Handy–Bessis bounds for a superconducting island with Josephson energy −25 cos φ − 0.2 cos 2φ + 0.2 cos 4φ

A superconducting island has H = 4n² + V in units of its charging energy e²/2C, with V = −25 cos φ − 0.2 cos 2φ + 0.2 cos 4φ. The phase φ has period 2π, and n = −i d/dφ counts Cooper pairs, with no cut-off. V has a local minimum of −25.0 at φ = 0; a local maximum of 25.0 at φ = π. Bound the lowest level, E₀.

Bounds, including derived ones, are rounded outwards (lower ones down, upper ones up). Widths come from the printed numbers.

The lowest state has no node, so cₜ = ∫ψ cos tφ dφ are the moments of a positive measure. For a test function h, (H − E)h = R with
  R = −4h″ + (−25 cos φ − 0.2 cos 2φ + 0.2 cos 4φ − E)h.
At E = E₀, ∫Rψ dφ = 0. Taking h = cos tφ gives
  0.1cₜ₊₄ − 0.1cₜ₊₂ − 12.5cₜ₊₁ + [4t² − E]cₜ − 12.5cₜ₋₁ − 0.1cₜ₋₂ + 0.1cₜ₋₄ = 0
With c₀ = 1, in terms of E, c₁, c₂ and c₃,
  c₄ = 5E + 125c₁ + c₂
  c₅ = 125 − 39c₁ + 10Ec₁ + 125c₂
  c₆ = 1 + 5E + 250c₁ − 160c₂ + 10Ec₂ + 125c₃
  c₇ = 125 + 625E + 15586c₁ + 10Ec₁ + 375c₂ − 360c₃ + 10Ec₃
  c₈ = 15625 − 3195E + 50E² − 84625c₁ + 2500Ec₁ + 14826c₂ + 20Ec₂ + 250c₃

Their Toeplitz matrix must be positive. Where that fails, some h has R > 0, which the integral above forbids at E₀. At E = −20,
  h = 2 + cos 2φ
  h″ = −4 cos 2φ
  R = 39.9 − 62.5 cos φ + 35.7 cos 2φ − 12.5 cos 3φ + 0.3 cos 4φ + 0.1 cos 6φ
R is positive, with minimum 1.0 at φ = 0. As h > 0 too, the local energy E + R/h exceeds E, and E₀ > −20 (Barta).
At E = −18.3,
  h = 45.8 + 64.7 cos φ + 27 cos 2φ + 6 cos 3φ + cos 4φ
  h″ = −64.7 cos φ − 108 cos 2φ − 54 cos 3φ − 16 cos 4φ
  R = 26.79 − 46.16 cos φ + 35.79 cos 2φ − 24.2 cos 3φ + 13.76 cos 4φ − 6.63 cos 5φ + 2.6 cos 6φ + 0.6 cos 7φ + 0.1 cos 8φ
R is positive, with minimum 0.17 at φ ≈ ±0.438. Also h > 0, so E₀ > −18.3.
At E = −14,
  h = −0.4 − 2 cos φ − cos 2φ
  h″ = 2 cos φ + 4 cos 2φ
  R = 19.5 − 13.3 cos φ − 5.02 cos 2φ + 12.5 cos 3φ + 0.02 cos 4φ − 0.2 cos 5φ − 0.1 cos 6φ
R is positive, with minimum 1.0 at φ ≈ ±0.874. Here h changes sign at φ ≈ ±1.33. Kept only where h < 0, so that hR < 0, the test function is a trial state of energy below E, so E₀ < −14.
At E = −18.26,
  h = −46.94 − 69.6 cos φ − 27.7 cos 2φ − 6.6 cos 3φ − cos 4φ
  h″ = 69.6 cos φ + 110.8 cos 2φ + 59.4 cos 3φ + 16 cos 4φ
  R = 15.5456 − 22.586 cos φ + 10.216 cos 2φ + 0.634 cos 3φ − 6.378 cos 4φ + 6.2 cos 5φ − 2.67 cos 6φ − 0.66 cos 7φ − 0.1 cos 8φ
R is positive, with minimum 0.20 at φ = 0. Here h changes sign at φ ≈ ±2.62, so E₀ < −18.26.
The table has the best bounds found as more moments are used, each with an exactly checked h. Diagonalization guides the search for E. The interval's width is relative to the first excitation energy, E₁ − E₀ ≈ 13.1.

moments up to | largest parity block | E₀ | width | seconds
harmonic 4 | 3 | [−25.1, 25.3] | 3.8 | 0.02
harmonic 6 | 4 | [−19.6, −15.0] | 0.35 | 0.02
harmonic 8 | 5 | [−18.294, −18.265] | 0.0022 | 0.03
harmonic 10 | 6 | [−18.2831, −18.2760] | 5.4×10⁻⁴ | 0.03
harmonic 12 | 7 | [−18.279446, −18.279404] | 3.2×10⁻⁶ | 0.05
harmonic 14 | 8 | [−18.2794263, −18.2794229] | 2.6×10⁻⁷ | 0.05

Let E* be the lowest level for V = −25 cos φ − 0.2 cos 2φ + 0.1 cos 4φ. With test functions h,
  R = −4h″ + (−25 cos φ − 0.2 cos 2φ + 0.1 cos 4φ − E)h
  0.05cₜ₊₄ − 0.1cₜ₊₂ − 12.5cₜ₊₁ + [4t² − E]cₜ − 12.5cₜ₋₁ − 0.1cₜ₋₂ + 0.05cₜ₋₄ = 0
  c₄ = 10E + 250c₁ + 2c₂
  c₅ = 250 − 78c₁ + 20Ec₁ + 250c₂ + c₃
  c₆ = 2 + 20E + 750c₁ − 317c₂ + 20Ec₂ + 250c₃
At E = −18.32,
  h = 39 + 54.2 cos φ + 23 cos 2φ + 5 cos 3φ + cos 4φ
  h″ = −54.2 cos φ − 92 cos 2φ − 45 cos 3φ − 16 cos 4φ
  R = 34.73 − 58.426 cos φ + 42.61 cos 2φ − 31.11 cos 3φ + 21.42 cos 4φ − 10.29 cos 5φ + 1.05 cos 6φ + 0.25 cos 7φ + 0.05 cos 8φ
R is positive, with minimum 0.28 at φ = 0. Also h > 0, so E* > −18.32.
At E = −18.25,
  h = −36.3 − 55 cos φ − 22 cos 2φ − 5 cos 3φ − cos 4φ
  h″ = 55 cos φ + 88 cos 2φ + 45 cos 3φ + 16 cos 4φ
  R = 27.175 − 35.5 cos φ + 2.76 cos 2φ + 19 cos 3φ − 21.18 cos 4φ + 10.25 cos 5φ − cos 6φ − 0.25 cos 7φ − 0.05 cos 8φ
R is positive, with minimum 0.65 at φ ≈ ±0.428. Here h changes sign at φ ≈ ±2.35, so E* < −18.25.
Moments up to harmonic 14 put E* in [−18.2887873, −18.2887865], and E* − E₀ in [−0.0093644, −0.0093602].